Weighted cluster bounds for the t–J model on the square lattice at n = 4/5

Spin-½ electrons move on an infinite two-dimensional lattice, and the operators c are projected so that no site is doubly occupied. The bond vectors, in the lattice basis, are (1,0), (0,1). Each site has four bonds.

  H = Σ_bonds [−t T_ij + J(S_i·S_j − (1/4) n_i n_j)],

with T_ij = Σ_σ (c†_iσ c_jσ + h.c.), n_i = n_i↑ + n_i↓ and S_i the spin at i. Here t = 1 and J = 0.5. There are n = 4/5 electrons per site, and e is the ground-state energy per site. How well do clusters of 2 to 10 sites bound e from below?

Bounds are rounded outwards (lower ones down, upper ones up), and a tiny safety margin can shift even round values. Unless stated otherwise, gaps and percentages come from the printed numbers.

Single bonds. First write H as a sum of two-site operators h.
  2 per cell: h = −T_12 + 0.5 S_1·S_2 − 0.125 n_1 n_2. With N = 0 to 2 electrons the lowest levels are 0, −1 and −0.5.
A bond holds N = 8/5 on average, and the cheapest mixture has N = 1 and 2, with weights 2/5 and 3/5, so e ≥ 2 × [2/5 × (−1) + 3/5 × (−0.5)] = −1.4000.

Upper bounds come from trial states. Uncorrelated sites, filled at random, have energy −0.16. A Fermi sea with one fixed spin direction on each site in a quadrupled cell (a net spin of 0.15 per site, densities that differ by up to 0.45 on equivalent sites) gives e ≤ −0.6313. Separate strips holding 7/8 of the bonds, in matrix-product states of bond dimension 120, give e ≤ −0.7875. A gap is the distance from a lower bound to −0.7875, relative to the energy −0.16 + 0.7875 = 0.6275 gained over the uncorrelated sites.

Anderson's clusters. Averaging a ground state over the lattice's symmetries keeps its energy and gives equivalent terms equal means. So if a cluster operator h has the same total coefficient, for each type of term, as one cell of H − μ Σ n_i, then e − 0.8μ = ⟨h⟩, which is at least the lowest level λ of h over all sectors of particle number and Sᶻ. Each bound has its own best μ, and a cluster's means refer to a mixture of the lowest states of h with the right density. The table gives the lower bound on e when each total is shared equally, and when the shares are optimized. Sites are named by position, so 10 is the site at (1,0).
row | sites | shape | bonds | largest sector | equal weights | optimized | gap | seconds
(a) | 00 01 10 | path | 2 | 6 | −1.3117 | −1.3001 | 82% | <0.1
(b) | 00 01 10 11 | 4-ring | 4 | 12 | −1.0679 | −1.0679 | 45% | <0.1
(c) | 00 01 02 11 | star | 3 | 12 | −1.2126 | −1.1567 | 59% | <0.1
(d) | 00 01 02 10 11 | 4-ring, one dangling site | 5 | 30 | −1.0905 | −1.0416 | 40% | 0.1
(e) | 01 10 11 12 21 | star | 4 | 30 | −1.2050 | −1.1001 | 50% | <0.1
(f) | 00 01 02 10 11 12 | two 4-rings | 7 | 90 | −1.0345 | −1.0089 | 35% | 0.1
(g) | 01 02 10 11 12 21 | 4-ring, two dangling sites | 6 | 90 | −1.0809 | −1.0105 | 36% | 0.2
(h) | 00 01 02 10 11 12 21 | two 4-rings, one dangling site | 8 | 210 | −1.0400 | −0.9802 | 31% | 0.4
(i) | 00 01 02 10 11 12 20 21 | three 4-rings | 10 | 560 | −1.0192 | −0.9662 | 28% | 0.7
(j) | 01 02 10 11 12 13 21 22 | two 4-rings, two dangling sites | 9 | 560 | −1.0546 | −0.9702 | 29% | 0.7
(k) | 00 01 02 10 11 12 20 21 22 | four 4-rings | 12 | 1680 | −0.9891 | −0.9525 | 26% | 0.9
(l) | 01 02 03 10 11 12 13 21 22 | three 4-rings, one dangling site | 11 | 1680 | −1.0250 | −0.9584 | 27% | 4
(m) | 01 02 03 10 11 12 13 21 22 23 | four 4-rings, one dangling site | 13 | 4200 | −0.9925 | −0.9418 | 25% | 8
(n) | 01 02 10 11 12 13 20 21 22 31 | three 4-rings, two dangling sites | 12 | 4200 | −1.0390 | −0.9547 | 27% | 9
With equal weights (d), (e), (g), (h), (j), (l), (m) and (n) each lose to some smaller cluster. Optimized, (h) with 7 sites beats every equal-weight row.

Number the sites as listed, from 1. Row (a) has bonds 12 13. Its optimized weights, at μ = 2.75, round to
  h = −2(T_12 + T_13)/2 + (S_1·S_2 + S_1·S_3)/2 − 0.25(n_1 n_2 + n_1 n_3)/2 − 1.25 n_1 − 1.5(n_2 + n_3)/2.
With 0, 1, 2, … electrons the lowest levels are about 0.00, −2.44, −3.500, −3.500. The proved minimum gives e ≥ −3.5001 + 2.75 × 0.8 = −1.3001.

Row (d) has bonds 12 14 23 25 45. Its optimized weights, at μ = 1.65, round to
  h = −0.92(T_12 + T_25)/2 − 0.89(T_14 + T_45)/2 − 0.19 T_23 + 0.61(S_1·S_2 + S_2·S_5)/2 + 0.27(S_1·S_4 + S_4·S_5)/2 + 0.12 S_2·S_3 − 0.11(n_1 n_2 + n_2 n_5)/2 − 0.08(n_1 n_4 + n_4 n_5)/2 − 0.06 n_2 n_3 − 0.81(n_1 + n_5)/2 − 0.38 n_2 − 0.06 n_3 − 0.4 n_4.
The levels are about 0.00, −1.31, −2.21, −2.355, −2.363, −2.349. The proved minimum gives e ≥ −2.3626 + 1.65 × 0.8 = −1.0426. A separate certificate, not shown, has less rounded coefficients, and its own minimum over all particle numbers gives −1.0416.

Row (f) has bonds 12 14 23 25 36 45 56. Its optimized weights, at μ = 1.63, round to
  h = −1.14(T_12 + T_23 + T_45 + T_56)/4 − 0.4(T_14 + T_36)/2 − 0.46 T_25 + 0.58(S_1·S_2 + S_2·S_3 + S_4·S_5 + S_5·S_6)/4 + 0.17(S_1·S_4 + S_3·S_6)/2 + 0.25 S_2·S_5 − 0.39(n_1 n_2 + n_2 n_3 + n_4 n_5 + n_5 n_6)/4 + 0.1(n_1 n_4 + n_3 n_6)/2 + 0.04 n_2 n_5 − 0.85(n_1 + n_3 + n_4 + n_6)/4 − 0.78(n_2 + n_5)/2.
The levels are about 0.00, −1.09, −1.79, −2.16, −2.313, −2.313, −2.312. The proved minimum gives e ≥ −2.3133 + 1.63 × 0.8 = −1.0093. A separate certificate with less rounded coefficients gives −1.0089.

Row (k) has bonds 12 14 23 25 36 45 47 56 58 69 78 89. In its certificate, at μ = 1.42, h is the sum over rows of the coefficient times the average of the operators.
operators | equal share | mean at equal shares (uncertified) | optimized coefficient, rounded
T_ij, total −2:
  T_12, T_14, T_23, T_36, T_47, T_69, T_78, T_89 | 2/3 | 0.33 | −0.83
  T_25, T_45, T_56, T_58 | 1/3 | 0.25 | −1.17
S_i·S_j, total 1:
  S_1·S_2, S_1·S_4, S_2·S_3, S_3·S_6, S_4·S_7, S_6·S_9, S_7·S_8, S_8·S_9 | 2/3 | −0.25 | 0.19
  S_2·S_5, S_4·S_5, S_5·S_6, S_5·S_8 | 1/3 | −0.19 | 0.81
n_i n_j, total −0.25:
  n_1 n_2, n_1 n_4, n_2 n_3, n_3 n_6, n_4 n_7, n_6 n_9, n_7 n_8, n_8 n_9 | 2/3 | 0.62 | 0.08
  n_2 n_5, n_4 n_5, n_5 n_6, n_5 n_8 | 1/3 | 0.62 | −0.33
n_i, total −1.42:
  n_1, n_3, n_7, n_9 | 4/9 | 0.81 | −0.49
  n_2, n_4, n_6, n_8 | 4/9 | 0.79 | −0.72
  n_5 | 1/9 | 0.79 | −0.21
The levels are about 0.00, −0.81, −1.35, −1.61, −1.86, −1.99, −2.089, −2.084, −2.088, −2.043. The proved minimum gives e ≥ −2.0886 + 1.42 × 0.8 = −0.9526. A separate certificate with less rounded coefficients gives −0.9525. Equal weights let ⟨T_12⟩ exceed ⟨T_25⟩ by 0.08, and the optimum brings both to about 0.30.

Reweighting (k) gains 0.0366, or 18% of its gap at equal weights. By the unrounded bounds of separate runs, reweighting only S_i·S_j gives 30% of that gain, only T_ij gives 9%, only n_i gives 3% and only n_i n_j gives under 1%. Reweighting all but S_i·S_j gives 58%, all but T_ij gives 59%, all but n_i gives 96% and all but n_i n_j gives 99%.

The gap 0.1650 of (k) splits among the terms of H by the difference of their uncertified means:
term | coefficient per site | mean in the bound | in the best trial state | part of the gap
T_ij | −2 | 0.297 | 0.236 | 0.122
S_i·S_j | 1 | −0.203 | −0.159 | 0.044
n_i n_j | −0.25 | 0.625 | 0.628 | −0.001

Result: −0.9418 ≤ e ≤ −0.7875, a gap of 25%. The lower bound comes from row (m), by a separate certificate that is not shown. The best mean-field energy found, −0.6313, is too high by 0.1562 to 0.3105.